Free energy of the spin-½ anisotropic XY ferromagnet in a field on the Lieb lattice with two types of bond at T = 8

The infinite Lieb lattice has sites A, B and C in each cell (x,y). With a bare letter meaning cell 0, the bonds of type 1 are the translates of A–B, A–B(−1,0) and A–C; those of type 2 are the translates of A–C(0,−1). Each site has Pauli matrices X, Y, Z, and H is the sum of −2 XᵢXⱼ − YᵢYⱼ over bonds of type 1, −4 XᵢXⱼ − 2 YᵢYⱼ over bonds of type 2 and −3 Zᵢ over sites. Bound f = −T ln tr e^(−H/T) per site.

Bounds are rounded outwards (lower ones down, upper ones up). Gaps and their scale Δ come from the printed numbers, and Δ is rounded up.

Cover the lattice with copies of a tile of N sites. The product of their Gibbs states gives Nf ≤ −T ln tr e^(−H_tile/T) + ⟨cut bonds⟩ (Gibbs–Bogoliubov). For a lower bound, put bonds related by H's symmetries in one class, and divide each coupling in the tile by the share of its class that the tiles keep. H is then the mean of that tiling's symmetric images, and as f is concave in H, Nf is at least the scaled tile's free energy.

The tile 1 = C(0,−1), 2 = A, 3 = B has these levels.
even number of ↓: on ↑↑↑, ↑↓↓, ↓↑↓, ↓↓↑, [−9, −1, 0, −2; −1, 3, −6, 0; 0, −6, 3, −3; −2, 0, −3, 3] gives −9.503, −3.440, 3.148, 9.795
odd number of ↓: on ↑↑↓, ↑↓↑, ↓↑↑, ↓↓↓, [−3, −3, 0, −2; −3, −3, −6, 0; 0, −6, −3, −1; −2, 0, −1, 9] gives −9.795, −3.148, 3.440, 9.503
With them unrounded, the trace is e^(1.22) + e^(1.19) + e^(0.43) + e^(0.39) + e^(−0.39) + … ≈ 11.626, and the cut bonds average zero, so f ≤ −6.5419. It lacks a class of bond, and so gives no lower bound.

These are the bounds from the tiles found to keep the most squared coupling, with times that leave out that search.
N | bonds kept | f ≥ | f ≤ | time
3 | 2 of 4 | – | −6.5419 | 0.01 s
6 | 5 of 8 | −6.9739 | −6.5857 | 0.02 s
9 | 8 of 12 | −6.9329 | −6.6004 | 0.1 s

Now order the sites by y, then x, then letter. Give each a shield, a few earlier sites, and let h be its bonds to earlier sites plus its field. By strong subadditivity, f is at least the mean over sites of ⟨h⟩ − T[S(site and shield) − S(shield)]. Each term alone is at least −T ln λmax(R), where R is e^(−h/T) traced over the site.
A has the earlier neighbours B(−1,0), C(0,−1), and R has eigenvalues 2.225, 2.358, 2.776, 2.909. Its shield then grows by C(1,−1), C(−1,0).
B has the earlier neighbour A, and R has eigenvalues 2.215, 2.231. Its shield then grows by C(1,−1), C(2,−1), C(3,−1).
C has the earlier neighbour A, and R has eigenvalues 2.215, 2.231. Its shield then grows by C(−1,0), C(1,−1), B.
So −(8/3) ln(2.909 × 2.231 × 2.231) gives f ≥ −7.13. The Markov entropy decomposition instead minimizes that mean over density matrices that agree wherever their images under H's symmetries overlap, with shields grown to k sites. Its gap to the best tiling's f ≤ −6.6004 is given relative to Δ = 1.19, the most that the best lower bound lets f lie below −T ln 2.
k | unknown averages | f ≥ | gap/Δ | time
1 | 22 | −6.8487 | 21% | 0.1 s
2 | 45 | −6.7751 | 15% | 0.1 s
3 | 176 | −6.7307 | 11% | 0.2 s
4 | 729 | −6.7289 | 11% | 1 s

These are some uncertified averages in the density matrices that attain those bounds.
average | k = 1 | k = 2 | k = 4
⟨XX⟩ on A, B | 0.368 | 0.300 | 0.223
⟨YY⟩ on A, B | 0.116 | 0.077 | 0.101
⟨XX⟩ on A, C | 0.227 | 0.227 | 0.225
⟨YY⟩ on A, C | 0.110 | 0.110 | 0.107
⟨XX⟩ on A, C(0,−1) | 0.452 | 0.459 | 0.422
⟨YY⟩ on A, C(0,−1) | 0.179 | 0.203 | 0.207
⟨Z⟩ on A | 0.284 | 0.281 | 0.289
⟨Z⟩ on B | 0.329 | 0.335 | 0.338
⟨Z⟩ on C | 0.300 | 0.305 | 0.309

For comparison, the high-temperature series −T ln 2 − (31/3)T⁻¹ + (1325/18)T⁻³ is no bound. It is set beside the bounds on f here.
T | k = 3 ≥ | tiles ≤ | series
32 | −22.502 | −22.467 | −22.501
16 | −11.721 | −11.652 | −11.718
8 | −6.731 | −6.600 | −6.693
4 | −4.783 | −4.531 | −4.206
2 | −4.286 | −3.843 | 2.648